Covering a molecule with small reduced density matrices: some out-of-plane π and unpaired electrons of Fe(CH₃)(CN)₂

Fe(CH₃)(CN)₂, trigonal planar at the metal. Its heavy atoms lie in the yz plane. Bond lengths in Å: Fe–C2 2.00; C6–N7, C8–N9 1.17. We keep 9 electrons in 9 localized ROHF/def2-SVP orbitals of the sextet, and freeze the other 52. Filled in the mean field: 1 = π(C6–N7), 2 = π(C8–N9). Half filled: 3 = dxz(Fe), 4 = d(Fe), 5 = dxy(Fe), 6 = dyz(Fe), 7 = σ*(Fe–C2). Empty: 8 = π*(C6–N7), 9 = π*(C8–N9).

H = Σ h_pq E_pq + ½ Σ (pq|rs)(E_pq E_rs − δ_qr E_ps), where E_pq = a_p†a_q + b_p†b_q, and a and b annihilate up and down electrons. Our bounds are for this finite model, defined by these rounded integrals, with h_pq = h_qp, (pq|rs) = (qp|rs) = (rs|pq) and all others zero. Repulsion integrals under 8 were replaced by their mean field. All energies are in millihartree.
h11 = −2319, h22 = −2319, h33 = −5145, h44 = −5093, h55 = −5130, h66 = −4956, h77 = −4656, h88 = −1977, h99 = −1977, h13 = 212, h14 = −35, h15 = 116, h18 = −211, h23 = −212, h24 = −35, h25 = 116, h29 = −211, h38 = −105, h39 = 105, h47 = −18, h48 = −4, h49 = −4, h57 = 1, h58 = −65, h59 = −65, h89 = −10
(11|11) = 504, (11|22) = 123, (11|33) = 218, (11|44) = 214, (11|55) = 214, (11|66) = 219, (11|77) = 212, (11|88) = 517, (11|99) = 124, (22|22) = 504, (22|33) = 218, (22|44) = 214, (22|55) = 214, (22|66) = 219, (22|77) = 212, (22|88) = 124, (22|99) = 517, (33|33) = 962, (33|44) = 900, (33|55) = 891, (33|66) = 853, (33|77) = 782, (33|88) = 226, (33|99) = 226, (44|44) = 940, (44|55) = 897, (44|66) = 836, (44|77) = 771, (44|88) = 222, (44|99) = 222, (55|55) = 966, (55|66) = 853, (55|77) = 791, (55|88) = 222, (55|99) = 222, (66|66) = 891, (66|77) = 784, (66|88) = 228, (66|99) = 228, (77|77) = 761, (77|88) = 220, (77|99) = 220, (88|88) = 558, (88|99) = 126, (99|99) = 558
(18|18) = 151, (29|29) = 151, (34|34) = 26, (35|35) = 37, (36|36) = 36, (37|37) = 32, (45|45) = 28, (46|46) = 41, (47|47) = 36, (56|56) = 36, (57|57) = 32, (67|67) = 18
(11|13) = 24, (11|15) = 13, (11|18) = −32, (11|29) = 14, (11|38) = −11, (22|18) = 14, (22|23) = −24, (22|25) = 13, (22|29) = −32, (22|39) = 11, (33|13) = −52, (33|14) = 8, (33|15) = −26, (33|18) = 43, (33|23) = 52, (33|24) = 8, (33|25) = −26, (33|29) = 43, (33|38) = 35, (33|39) = −35, (33|47) = 22, (33|58) = 17, (33|59) = 17, (44|13) = −48, (44|14) = 9, (44|15) = −26, (44|18) = 44, (44|23) = 48, (44|24) = 9, (44|25) = −26, (44|29) = 44, (44|38) = 32, (44|39) = −32, (44|47) = 8, (44|58) = 18, (44|59) = 18, (55|13) = −47, (55|14) = 9, (55|15) = −29, (55|18) = 43, (55|23) = 47, (55|24) = 9, (55|25) = −29, (55|29) = 43, (55|38) = 31, (55|39) = −31, (55|47) = −12, (55|58) = 19, (55|59) = 19, (66|13) = −44, (66|14) = 8, (66|15) = −24, (66|18) = 45, (66|23) = 44, (66|24) = 8, (66|25) = −24, (66|29) = 45, (66|38) = 30, (66|39) = −30, (66|47) = 10, (66|58) = 17, (66|59) = 17, (77|13) = −40, (77|15) = −22, (77|18) = 40, (77|23) = 40, (77|25) = −22, (77|29) = 40, (77|38) = 27, (77|39) = −27, (77|58) = 15, (77|59) = 15, (88|13) = 24, (88|15) = 13, (88|18) = −33, (88|29) = 15, (88|38) = −12, (99|18) = 15, (99|23) = −24, (99|25) = 13, (99|29) = −33, (99|39) = 12
(13|18) = −11, (18|38) = 13, (23|29) = 11, (29|39) = −13, (34|56) = 9, (35|46) = −18, (36|45) = 8, (36|57) = 13, (37|56) = −15, (45|57) = 9

We want to raise a lower bound on the energy E of the lowest sextet by treating small clusters of orbitals exactly. Which clusters should they be, and how much does it matter that they agree where they overlap? The variational 2-RDM (two-electron reduced density matrix) lower bound, or bootstrap, is a semidefinite program. Its unknowns are the one- and two-body moments (expectation values), and it minimizes ⟨H⟩ under conditions that the true state meets. The moments that it finds, the minimizer, need not be those of any state. They can be taken real, and averaged over spin rotations. For an open shell, averaging over rotations makes the program smaller but the bound weaker. We start with the sum rules ⟨N⟩ = 9, ⟨E_pq N⟩ = 9⟨E_pq⟩ and ⟨S²⟩ = 35/4, and with ⟨O†O⟩ ≥ 0 for every O that removes two electrons (the P condition), adds two (Q) or moves one (G). At each step we try several further conditions, and keep the cheapest that gains at least two thirds as much as the best.

For orbital 1, say, α1 = a1†a1, β1 = b1†b1, α1′ = 1 − α1, S1 is its spin, and z1, s1 and d1 project on zero, single and double occupation. A configuration lists the number of electrons in each orbital. The upper bound comes from a truncated configuration-interaction (CI) trial state, here CI in the configurations 221111100, 021111120, 201111102, 001111122, 022111110, 202111101, 120111120 and 210111102, at −20467.091. Its main configurations, with their weights rounded down, are 221111100 93.7%, 021111120 3.0%, 201111102 3.0%, 001111122 0.09%, 022111110 0.04%, 202111101 0.04%. We build several such states with the help of full CI, which is affordable here, and pick one with a small error. Full CI also guides the search, by showing how much is left to gain. Numbers are computed in floating point unless they are called proved. Proved bounds are rounded outwards. Unproved energies and gains can be off by 1 in their last digit, as we round them so that they add up. Working uses the printed numbers, an expectation value given without working uses the unrounded moments, and a 0 may be a small number rounded.

Step 1. P, Q and G give −20472.539, which leaves a gap of 5.448. We show a few of the moments, rounded, in units of 10⁻⁴. We mostly pick ones that differ a lot from the trial state's, or that a test below depends on.
moment | meaning | trial state | minimizer
S1·S3 | spin correlation of π(C6–N7) and dxz(Fe) | 0 | −336
S1·S5 | spin correlation of π(C6–N7) and dxy(Fe) | 1 | −179
S2·S3 | spin correlation of π(C8–N9) and dxz(Fe) | 0 | −336
S2·S5 | spin correlation of π(C8–N9) and dxy(Fe) | 1 | −179
E31 | an electron from π(C6–N7) to dxz(Fe) | −28 | −281
E32 | an electron from π(C8–N9) to dxz(Fe) | 28 | 281
E51E13 | electrons from π(C6–N7) to dxy(Fe) and from dxz(Fe) to π(C6–N7) | 0 | 373
Against the trial state, the minimizer changes the terms of H that move no electrons by +15.33. Among the others, it saves most on moving an electron from π(C6–N7) to dxz(Fe) (−3.39), then an electron from π(C8–N9) to dxz(Fe) (−3.39), then a pair from π(C6–N7) to π*(C6–N7) (−2.81).

Erdahl's T1 condition is ⟨O†O + OO†⟩ ≥ 0 for any sum O of products of three annihilators. The three-body terms cancel. T2 is like T1, but for products of a creator followed by two annihilators. The negative eigenvalues of the whole T1 matrix, over spin orbitals, add up to −11742 in those units, with most weight on products of the orbitals 138 (8%), 239 (8%), 158 (5%) and 259 (5%). Those of T2 add up to −41108, led by 1†13 (3%), 2†23 (3%), 3†18 (2%) and 3†29 (2%).

To find the numbered tests, we scan thousands of simple inequalities at the minimizer, and pick a few that it breaks, favouring short ones with a large estimated gain.

(1) This tests the amplitude for moving an electron from dxz(Fe) to dxy(Fe) with the T2 operators u = b1†a1a3 and v = b1†a1a5, writing (u,v) for ⟨u†v + vu†⟩.
(u,u) = ⟨α1β1′α3 + α1′β1α3′⟩ = ⟨α1′ − α1′β1′ − α1′α3 + β1′α3⟩ = 421 − 362 − 329 + 105 = −165, which is already impossible
(v,v) = ⟨α1β1′α5 + α1′β1α5′⟩ = ⟨α1′ − α1′β1′ − α1′α5 + β1′α5⟩ = 421 − 362 − 276 + 156 = −61, which is already impossible
(u,v) = ⟨−a5†a3α1′ + a5†a3β1′⟩ = −86 + (−14) = −100
For O = 2u + v, (O,O) = 4(−165) + (−61) + 4(−100) = −1121, which is impossible. The trial state gives 7.

(2) X = β1′ + α3 + α9 − α1′ − α2′ takes integer values, so X(X − 1) ≥ 0.
⟨½X(X − 1)⟩ = ⟨α1′ + α2′ − α1′β1′ + α1′α2′ − β1′α2′ − α1′α3 + β1′α3 − α1′α9 + β1′α9 − α2′α3 − α2′α9 + α3α9⟩ = 421 + 421 − 362 + 28 − 19 − 329 + 105 − 26 + 33 − 329 − 370 + 139 = −288, which is impossible. The trial state gives 1.3.

We can ask that a few orbitals have a positive reduced density matrix, with only the electron numbers and spins that the other orbitals can complete. Its higher moments are new unknowns, shared with any other condition on those orbitals.
A condition's cost is its number of Lagrange multipliers: one for an equation or inequality, and r(r + 1)/2 for each spin block with r rows, which makes 10044 for P, Q and G. Its least eigenvalue is that of its matrix at the current minimizer, in the moments' units, with a row for each distinct product of operators. Its gain is the rise in the bound when we add it and solve again. A density matrix has a row for each allowed state. Higher moments are chosen to make the least eigenvalue as large as possible, even where kept conditions share them.
We rank the small sets of orbitals by an estimate of their gain, and try the leading ones and a few others. Once we have kept two sets of four orbitals, we rank only sets of three, and try a set of four only if a test points to it or it was a runner-up in the last step.
condition | cost | least eigenvalue | gain
density matrix of {1,2,3} | 103 | −15 | 0.874
density matrix of {1,3,5} | 103 | −15 | 0.940
density matrix of {2,3,5} | 103 | −15 | 0.940
density matrix of {2,7,9} | 103 | −19 | 0.132
density matrix of {1,2,3,5} | 813 | −6.5 | 2.121
density matrix of {1,2,3,9} | 813 | −5.7 | 1.881
We keep the density matrix of {1,2,3,5}, and the gap falls to 3.327.

T2′ extends T2 by letting each of its two squares add its own single annihilators, on any of the same orbitals, to O. Braces limit O to some orbitals. Doublet or quartet limits O to that spin. An independent density matrix keeps its higher moments to itself, which matters only if it has two or more orbitals in common with another. Three-positivity is ⟨O†O⟩ ≥ 0 for every O with terms of degree one and three, with the three-body moments as new unknowns.
How much of that density matrix was needed? Each of these follows from it, and is tried in its place.
condition | cost | least eigenvalue | gain | part of its gain
T1 on {1,2,3,5} | 220 | −56 | 0.063 | 3%
quartet T2 on {1,2,3,5} | 300 | −259 | 1.727 | 81%
density matrices of {1,2,3}, {1,2,5}, {1,3,5} and {2,3,5} | 412 | −15 | 1.904 | 90%
independent density matrices of {1,2,3}, {1,2,5}, {1,3,5} and {2,3,5} | 412 | – | 1.896 | 89%
T2′ on {1,2,3,5} | 2928 | −276 | 1.895 | 89%
T1 on {1,2,3,5} plus T2′ on {1,2,3,5} | 3148 | – | 1.911 | 90%
three-positivity on {1,2,3,5} | 5732 | −163 | 1.973 | 93%

Step 2.
moment | meaning | trial state | minimizer
d9 | π*(C8–N9) doubly occupied | 314 | 339
S3·S8 | spin correlation of dxz(Fe) and π*(C6–N7) | 0 | −224
S3·S9 | spin correlation of dxz(Fe) and π*(C8–N9) | 0 | −224
E81² | a pair from π(C6–N7) to π*(C6–N7) | −3471 | −3583
E92² | a pair from π(C8–N9) to π*(C8–N9) | −3471 | −3583

(3) W = 3 S3·S9 − S6·S9 vanishes unless π*(C8–N9) has an unpaired electron. If only orbital 3 has one too, W ≥ −9/4, and if only 6 has, W ≥ −¼. If both have, W is ½ in the quartet and −½ ± ½√13 in the doublets. So, rounding down, W ≥ −(19/8) s9.
⟨(19/8) s9 + 3 S3·S9 − S6·S9⟩ = (19/8)(32) + 3(−224) − 79 = −675, which is impossible. The trial state gives 9.

(4) The spin of π*(C8–N9) can't pair fully with π(C8–N9) and dxz(Fe) at once. They have spin j ≤ 1, and its product with a spin ½ is at least −(j + 1)/2. So S9·(S2 + S3) ≥ −s9.
⟨s9 + S2·S9 + S3·S9⟩ = 32 + 1 + (−224) = −191, which is impossible. The trial state gives 4.2.

condition | cost | least eigenvalue | gain if independent | gain
density matrix of {2,3,9} | 103 | −8.6 | 0.447 | 0.447
density matrix of {2,7,9} | 103 | −15 | – | 0.131
density matrix of {3,5,8} | 103 | −13 | 0.358 | 0.358
density matrix of {3,5,9} | 103 | −13 | 0.358 | 0.358
density matrix of {3,6,9} | 103 | −16 | – | 0.272
density matrix of {3,8,9} | 103 | −12 | – | 0.503
density matrix of {1,3,8,9} | 813 | −4.2 | 0.912 | 0.913
density matrix of {3,5,8,9} | 813 | −4.8 | 0.801 | 0.805
We keep the density matrix of {1,3,8,9}, and the gap falls to 2.414.

Step 3.
moment | meaning | trial state | minimizer
S1·S4 | spin correlation of π(C6–N7) and d(Fe) | 1 | −117
S2·S4 | spin correlation of π(C8–N9) and d(Fe) | 1 | −242
S6·S9 | spin correlation of dyz(Fe) and π*(C8–N9) | 1 | 107
E81² | a pair from π(C6–N7) to π*(C6–N7) | −3471 | −3560
E92² | a pair from π(C8–N9) to π*(C8–N9) | −3471 | −3566

The negative eigenvalues of T1 add up to −7222, led by 249 (9%), 148 (6%), 269 (4%) and 259 (4%). Those of T2 add up to −26812, led by 2†24 (3%), 1†14 (2%), 4†29 (2%) and 4†18 (2%).

(5) X = β1′ + β2′ + α4 − α1′ − α2′ takes integer values, so X(X − 1) ≥ 0.
⟨½X(X − 1)⟩ = ⟨α1′ + α2′ − α1′β1′ + α1′α2′ − β1′α2′ − α1′β2′ + β1′β2′ − α1′α4 + β1′α4 − α2′β2′ − α2′α4 + β2′α4⟩ = 351 + 370 − 337 + 15 − 14 − 14 + 15 − 214 + 137 − 338 − 267 + 106 = −190, which is impossible. The trial state gives 3.5.

condition | cost | least eigenvalue | gain if independent | gain
density matrix of {1,2,4} | 103 | −11 | 0.129 | 0.130
density matrix of {2,3,4} | 103 | −13 | 0.126 | 0.126
density matrix of {2,3,9} | 103 | −1.1 | 0.165 | 0.180
density matrix of {2,4,7} | 103 | −13 | – | 0.123
density matrix of {4,6,7} | 103 | −0.70 | – | 0.023
We keep the density matrix of {2,3,9}, and the gap falls to 2.234.

Step 4.
moment | meaning | trial state | minimizer
z2 | π(C8–N9) empty | 315 | 337
S1·S4 | spin correlation of π(C6–N7) and d(Fe) | 1 | −141
S2·S4 | spin correlation of π(C8–N9) and d(Fe) | 1 | −163
E81² | a pair from π(C6–N7) to π*(C6–N7) | −3471 | −3557
E92² | a pair from π(C8–N9) to π*(C8–N9) | −3471 | −3558
Against the trial state, the minimizer changes the terms of H that move no electrons by +6.41. Among the others, it saves most on moving a pair from π(C8–N9) to π*(C8–N9) (−1.32), then a pair from π(C6–N7) to π*(C6–N7) (−1.31), then an electron from π(C8–N9) to dxz(Fe) (−0.91).

(6) The spin of d(Fe) can couple to π(C8–N9) only while that holds one electron, and S2·S4 is −¾ in a singlet and ¼ in a triplet. So S2·S4 ≥ −¾ s2.
⟨¾ s2 + S2·S4⟩ = ¾(32) + (−163) = −139, which is impossible. The trial state gives 2.6.

condition | cost | least eigenvalue | gain if independent | gain
density matrix of {2,4} | 15 | −23 | – | 0.043
density matrix of {1,2,4} | 103 | −9.6 | 0.126 | 0.126
density matrix of {1,4,6} | 103 | −14 | – | 0.101
density matrix of {1,4,7} | 103 | −11 | – | 0.114
density matrix of {2,3,4} | 103 | −11 | 0.118 | 0.119
density matrix of {2,4,7} | 103 | −11 | – | 0.112
density matrix of {4,6,8} | 103 | −5.0 | – | 0.009
We keep the density matrix of {1,2,4}, and the gap falls to 2.108.

Step 5.
moment | meaning | trial state | minimizer
S2·S7 | spin correlation of π(C8–N9) and σ*(Fe–C2) | 1 | 100
S5·S8 | spin correlation of dxy(Fe) and π*(C6–N7) | 1 | −89
S5·S9 | spin correlation of dxy(Fe) and π*(C8–N9) | 1 | −103
E81² | a pair from π(C6–N7) to π*(C6–N7) | −3471 | −3553
E92² | a pair from π(C8–N9) to π*(C8–N9) | −3471 | −3555

The negative eigenvalues of T1 add up to −5942, led by 259 (4%), 158 (4%), 239 (4%) and 138 (4%). Those of T2 add up to −21465, led by 5†18 (2%), 9†59 (2%), 5†29 (2%) and 8†58 (2%).

(7) Let T = S5 + S8 + S9, the spin of dxy(Fe), π*(C6–N7) and π*(C8–N9), and X = s5 − s8 − s9. If just 5 is singly occupied, X = 1 and a spin is left over, so T² ≥ ¾. Otherwise X ≤ 0. So T² ≥ ¾X.
⟨T² − ¾X⟩ = ⟨(3/2) s8 + (3/2) s9 + 2 S5·S8 + 2 S5·S9 + 2 S8·S9⟩ = (3/2)(12) + (3/2)(14) + 2(−89) + 2(−103) + 2(0) = −345, which is impossible. The trial state gives 17.

condition | cost | least eigenvalue | gain if independent | gain
density matrix of {1,4,7} | 103 | −12 | 0.042 | 0.043
density matrix of {2,3,4} | 103 | −12 | 0.060 | 0.064
density matrix of {3,4,9} | 103 | −1.9 | 0.006 | 0.007
density matrix of {3,5,8} | 103 | −7.7 | 0.104 | 0.108
density matrix of {3,5,9} | 103 | −7.6 | 0.096 | 0.101
density matrix of {5,8,9} | 103 | −4.4 | 0.069 | 0.071
We keep the density matrix of {3,5,8}, and the gap falls to 2.000.

These five additions cost 1935. Leaving out each addition in turn would lose 1.208, 0.341, 0.169, 0.148 and 0.108. For comparison, P, Q and G would leave 0.618 with all of T1 at a cost of 32490, or 0.458 with all of T2′ at a cost of 332028.

For the member of the multiplet with Sz = S, which S₊ annihilates, instead of the average over rotations, P, Q and G alone would cost 29151 and leave an energy gap of 0.444.

For the conditions that we kept, the Lagrange multipliers write H as a constant plus terms with nonnegative expectation values (a sum-of-squares certificate, too long to print). Rounding them and the trial state, checking in exact arithmetic and rounding the result outwards proves −20469.092 ≤ E ≤ −20467.090.
Evaluating the certificate in the trial state shows where the remaining gap is, rounded so as to add up: 0.147 in P, 0.116 in Q, 1.565 in G, 0.080 in the density matrix of {1,2,3,5}, 0.044 in the density matrix of {1,3,8,9}, 0.021 in the density matrix of {2,3,9}, 0.024 in the density matrix of {1,2,4} and 0.003 in the density matrix of {3,5,8}. Full CI gives −20467.506, so 0.415 of the gap is the trial state's own error.